Certified bond orders and charges of a C₁₂H₁₂ non-Kekulé diradical with one pentagon in the Hubbard model

The molecule is C₁₂H₁₂, with the SMILES [CH2]C([CH2])=C1C=CC(C=C)=C1C=C. Its 12 carbons, numbered in that order, have one π orbital each, and the 12 bonds are 1–2–3, 4–5–6–7–8–9, 10–11–12, 2–4, 4–10 and 7–10. The Hamiltonian is H = −t Σ hᵢⱼ + U Σ nᵢ↑nᵢ↓, where hᵢⱼ = Σσ (c†ᵢσ cⱼσ + h.c.) hops along a bond. Here t = 1 and U = 1, so energies are in units of t.

Consider the lowest state of this finite lattice model with 12 π electrons and total spin S = Sᶻ = 0, or the equal mixture if there are several. We bound its expectation values of 12 local operators X, such as h₈₉, n₄, n₁↑n₁↓ and S₈·S₉. A bond's order is ⟨hᵢⱼ⟩/2.

Bounds are rounded outwards (lower ones down, upper ones up). Ratios and percentages come from the printed numbers.

The Hückel levels are −2.379, −1.701, −1.325, −1.109, −0.413, −0.368, 0, 0.697, 1.094, 1.358, 1.934 and 2.211, so 12 free electrons close a shell below a gap of 0.368. Atom by atom, the frontier orbitals are (0.09, 0.03, 0.09, −0.17, −0.43, 0.01, 0.44, −0.19, −0.50, 0.34, −0.14, −0.39) at −0.368 and (0.71, 0, −0.71, 0, 0, 0, 0, 0, 0, 0, 0, 0) at 0. A Lanczos vector of spin 0 over 853,776 determinants shows that the lowest singlet has ⟨H⟩ ≤ −11.6820, against −11.4588 for the best determinant found, a correlation energy of 0.2232. So that singlet's ⟨X⟩ lies between the least and greatest values over all moments that obey its ceiling on ⟨H⟩, make ⟨A†B⟩ a positive semidefinite matrix, and have ⟨A†Z⟩ = 0 for Z = Σnᵢ − 12 and the total Sᶻ and S⁺. They are also invariant under spin rotations and the symmetry (1↔3). A and B run over 1, cᵢσ, nᵢ, nᵢ↑nᵢ↓, cᵢ↑cᵢ↓ and the spins Sᵢ and the families below, together with adjoints, spin-rotated images and i ↔ j.

level | added | moments | ⟨H⟩ ≥ | room under the ceiling | room/correlation energy | seconds for all X
1 | nᵢ↓cᵢ↑ on the 12 atoms | 580 | −12.1028 | 0.4208 | 189% | 9.7
2 | Sᶻᵢcⱼ↑ + S⁻ᵢcⱼ↓ on the 12 bonds | 1189 | −11.8564 | 0.1744 | 78% | 47
3 | c†ᵢσ cⱼσ′ and cᵢσ cⱼσ′ on the 12 bonds | 1836 | −11.8317 | 0.1497 | 67% | 110
4 | stationarity conditions, ⟨[H, A†B]⟩ = 0, true of any eigenstate, for A and B of the form cᵢ↑ or nᵢ↓cᵢ↑ | 1976 | −11.8149 | 0.1329 | 60% | 160

Each end of each interval on ⟨X⟩ has its own verified certificate.

X | free electrons | level 1 | level 2 | level 3 | level 4 | symmetry-averaged trial state
h₁₂ | 1.307 | [0.81, 1.42] | [0.96, 1.39] | [0.974, 1.373] | [1.102, 1.334] | 1.244
h₂₄ | 0.743 | [−0.02, 1.47] | [0.31, 1.30] | [0.387, 1.277] | [0.575, 1.020] | 0.814
h₄₅ | 1.205 | [0.19, 1.78] | [0.49, 1.62] | [0.530, 1.585] | [0.721, 1.452] | 1.162
h₄,₁₀ | 1.117 | [0.12, 1.70] | [0.42, 1.54] | [0.458, 1.508] | [0.636, 1.349] | 1.083
h₈₉ | 1.781 | [0.77, 2.00] | [1.08, 1.95] | [1.122, 1.931] | [1.304, 1.818] | 1.743
h₈₉ − h₂₄ | 1.038 | [−0.22, 1.80] | [0.11, 1.44] | [0.141, 1.373] | [0.487, 1.161] | 0.929
n₁ | 0.531 | [0.45, 1.33] | [0.49, 1.15] | [0.501, 1.132] | [0.567, 1.081] | 0.603
n₄ | 1.150 | [0.53, 1.57] | [0.72, 1.43] | [0.748, 1.403] | [0.872, 1.213] | 1.147
n₁↑n₁↓ | 0.071 | [0.00, 0.36] | [0.00, 0.23] | [0.010, 0.219] | [0.034, 0.189] | 0.046
n₄↑n₄↓ | 0.330 | [0.00, 0.62] | [0.06, 0.50] | [0.073, 0.480] | [0.124, 0.365] | 0.305
S₂·S₄ | −0.052 | [−0.61, 0.61] | [−0.27, 0.07] | [−0.249, 0.051] | [−0.210, 0.034] | −0.072
S₈·S₉ | −0.297 | [−0.67, 0.67] | [−0.53, −0.11] | [−0.514, −0.126] | [−0.404, −0.211] | −0.370

Level 2 proves that bond 8–9 has a higher order than 2–4. No level proves that the interaction lowers ⟨n₁↑n₁↓⟩, that the interaction lowers ⟨S₈·S₉⟩, that atom 4 has a negative π charge or that atom 1 has a positive π charge, as in the trial state. Subtracting level 4's intervals of h₈₉ and h₂₄ would give [0.284, 1.243], 1.42 times as wide as bounding the difference itself. Stationarity narrows the intervals by 19% for n₁ up to 50% for S₈·S₉.

A worse trial state raises the ceiling. At level 3 the interval for h₂₄ then grows like this:

ceiling raised by | room | interval | width/√room
0 | 0.1497 | [0.387, 1.277] | 2.3
0.1 | 0.2497 | [0.242, 1.386] | 2.3
0.4 | 0.5497 | [−0.082, 1.598] | 2.3
2 | 2.1497 | [−1.059, 1.984] | 2.1

From the first row to the third, the width goes as the room to the power 0.49, near the ½ expected if the least energy at fixed ⟨X⟩ is quadratic in ⟨X⟩.